Choosing moments to bound the energy of a seven-site cluster with 10 bonds in the attractive Hubbard model

The seven sites have one orbital each, and the 10 bonds are 1–2–3–4–5–6, 1–4, 1–6, 1–7, 2–5 and 3–6. The Hamiltonian is H = −t Σ hᵢⱼ + U Σ nᵢ↑nᵢ↓, where hᵢⱼ = Σσ (c†ᵢσ cⱼσ + h.c.) hops along a bond. Here t = 1 and U = −6, so energies are in units of t.

E₀ is the lowest energy of this finite lattice model with five electrons. Which of nine families of constraints raise a lower bound on it most?

Bounds are rounded outwards (lower ones down, upper ones up), and in the table of candidates, shares between 1.5% and 2% are rounded down. Unless stated otherwise, gaps and percentages come from the printed numbers.

The one-electron levels are ±3.059, ±0.801 and 0 (three times), so five free electrons leave an open shell, with one in the three orbitals at 0, at a total of −7.72. With the interaction, the best determinant found gives E₀ ≤ −15.674, and a Lanczos vector of spin 1/2 over 735 determinants gives E₀ ≤ −16.337. Their difference, 0.663, serves as the correlation energy.

A ground state chosen with total Sᶻ = ½ makes the matrix ⟨A†B⟩ positive semidefinite for A, B in any list of operators, and has ⟨A†(Σnᵢ − 5)⟩ = ⟨A†(Sᶻ − ½)⟩ = 0, so the least ⟨H⟩ under these conditions is a lower bound. The first list has 1, cᵢσ, nᵢ, nᵢ↑nᵢ↓, cᵢ↑cᵢ↓, the spins Sᵢ and their adjoints. Operators that lead to an impossible sector are set to annihilate the state. Averaging over the 12 permutations of the sites that preserve H leaves 110 unknown moments, and the bound is −19.720, which up to rounding is the free value plus U for two pairs. No state has the optimal moments found. They make site 1 empty, single and double with probabilities p₀ = 0.500, p₁ = 0.000 and p₂ = 0.500, for which Cauchy–Schwarz limits √(⟨h₁₂⟩² + ⟨h₁₄⟩² + ⟨h₁₆⟩² + ⟨h₁₇⟩²) to √(8p₁)(√p₀ + √p₂) = 0.00, yet they have √(0.518² + 0.518² + 0.518² + 1.787²) = 2.00.

At site 2 the equations of motion are
  [c₂↑, H] = −c₁↑ − c₃↑ − c₅↑ − 6n₂↓c₂↑,
  [n₂↓c₂↑, H] = −6n₂↓c₂↑ − (n₂↓c₁↑ − S⁻₂c₁↓ + c†₁↓c₂↑c₂↓) − (n₂↓c₃↑ − S⁻₂c₃↓ + c†₃↓c₂↑c₂↓) − (n₂↓c₅↑ − S⁻₂c₅↓ + c†₅↓c₂↑c₂↓).
They suggest some of these nine candidates, each taken together with adjoints, spin-rotated images and i ↔ j:
- Hubbard operators: nᵢ↓cᵢ↑ on the 7 sites
- bond hops: c†ᵢσ cⱼσ′ on the 10 bonds
- bond pairs: cᵢσ cⱼσ′ on the 10 bonds
- charge-dressed electrons: nᵢcⱼ↑ on the 10 bonds
- pair-dressed holes: c†ⱼ↓cᵢ↑cᵢ↓ on the 10 bonds
- exchange operators: Sᵢ·Sⱼ on the 10 bonds
- distant charge dressings: nᵢcₖ↑ on the 9 pairs i, k two bonds apart
- three-site density matrices: ρ ⪰ 0 on the 21 connected triples
- stationarity conditions: ⟨[H, A†B]⟩ = 0, true of any eigenstate, for A and B of the form cᵢ↑ or nᵢ↓cᵢ↑

Each round tries every candidate left. The table gives the share of the remaining gap that it closes, and the best is kept. A row ends when its family is kept. We stop after six rounds. Figures for sets whose bounds aren't printed use unrounded values.

candidate | round 1 | round 2 | round 3 | round 4 | round 5 | round 6
Hubbard operators | 63%
bond hops | 35% | 7% | 10% | 6% | 3% | 1%
bond pairs | 0% | 0% | 1.9% | 1% | 0% | 0%
charge-dressed electrons | 0% | 28% | 13% | 30%
pair-dressed holes | 0% | 19% | 21%
exchange operators | 0% | 0% | 1% | 0.1% | 0.1% | 0.1%
distant charge dressings | 0% | 21% | 7% | 17% | 19%
three-site density matrices | 59% | 47%
stationarity conditions | 0% | 4% | 13% | 15% | 8% | 7%

round | added | moments | largest block | seconds for the kept set | E₀ ≥ | gap/correlation energy
1 | Hubbard operators | 154 | 14 | 0.07 | −17.596 | 190%
2 | three-site density matrices | 772 | 14 | 1 | −17.009 | 101%
3 | pair-dressed holes | 810 | 20 | 1.7 | −16.870 | 80%
4 | charge-dressed electrons | 882 | 30 | 1.4 | −16.709 | 56%
5 | distant charge dressings | 1045 | 37 | 1.6 | −16.638 | 45%
6 | stationarity conditions | 1059 | 37 | 2.1 | −16.617 | 42%

The charge-dressed electrons work together with the Hubbard operators: they raise the bound by under 0.001 in round 1, but by 0.351 in round 2. Once the Hubbard operators are in, the gain from bond hops falls from 1.189 to 0.082. Leaving one family out of the final set multiplies its gap by 2.6 (Hubbard operators), 1.47 (three-site density matrices), 1.58 (pair-dressed holes), 1.47 (charge-dressed electrons), 1.22 (distant charge dressings) and 1.08 (stationarity conditions).

Here are some uncertified moments of the optima found, beside the symmetry-averaged trial state's. Spin correlations are left out where the energy needn't fix them yet.

moment | round 1 | round 2 | round 6 | trial state
⟨n₁⟩ | 0.863 | 0.991 | 0.986 | 1.017
⟨n₂⟩ | 0.750 | 0.637 | 0.639 | 0.257
⟨n₃⟩ | 0.697 | 0.691 | 0.658 | 1.086
⟨n₇⟩ | 0.494 | 0.718 | 0.782 | 1.040
⟨n₁↑n₁↓⟩ | 0.284 | 0.371 | 0.356 | 0.404
⟨n₂↑n₂↓⟩ | 0.301 | 0.219 | 0.218 | 0.045
⟨n₃↑n₃↓⟩ | 0.263 | 0.242 | 0.229 | 0.381
⟨n₇↑n₇↓⟩ | 0.153 | 0.292 | 0.329 | 0.456
⟨h₁₂⟩ | 0.556 | 0.601 | 0.556 | 0.428
⟨h₁₇⟩ | 0.999 | 0.961 | 0.918 | 1.098
⟨h₂₃⟩ | 0.621 | 0.568 | 0.542 | 0.570
⟨S₁·S₂⟩ | – | −0.013 | −0.012 | −0.011
⟨S₁·S₇⟩ | – | −0.045 | −0.041 | −0.056
⟨S₂·S₃⟩ | – | −0.012 | −0.013 | −0.015

The mean occupations per one-electron orbital, each rounded on its own, are:

level | round 1 | round 2 | round 6 | trial state
−3.059 | 1.848 | 1.804 | 1.760 | 1.735
−0.801 | 1.097 | 1.306 | 1.296 | 1.595
0.000 | 0.642 | 0.513 | 0.497 | 0.358
0.801 | 0.113 | 0.303 | 0.354 | 0.460
3.059 | 0.015 | 0.050 | 0.098 | 0.135

With the multipliers checked in interval arithmetic, the families kept give −16.617 ≤ E₀ ≤ −16.337. For other values of U, here is the bracket with the first list and Hubbard operators, and the share of it that one more family closes.

U | −8 | −2 | 1 | 2 | 4 | 8 | 16
E₀ ≤ | −19.948 | −10.020 | −6.948 | −6.362 | −5.590 | −4.862 | −4.490
E₀ ≥ | −21.369 | −10.431 | −7.062 | −6.726 | −6.398 | −6.036 | −5.671
bond hops | 5% | 12% | 3% | 6% | 8% | 10% | 14%
bond pairs | 0% | 0% | 0% | 2% | 1% | 0.1% | 0.1%
charge-dressed electrons | 28% | 34% | 35% | 30% | 28% | 25% | 28%
pair-dressed holes | 18% | 26% | 14% | 13% | 8% | 8% | 8%
exchange operators | 0% | 0% | 0% | 0% | 0% | 0% | 0%
distant charge dressings | 20% | 25% | 26% | 14% | 10% | 8% | 7%
three-site density matrices | 49% | 47% | 51% | 56% | 56% | 51% | 52%
stationarity conditions | 3% | 1% | 1% | 1% | 3% | 5% | 7%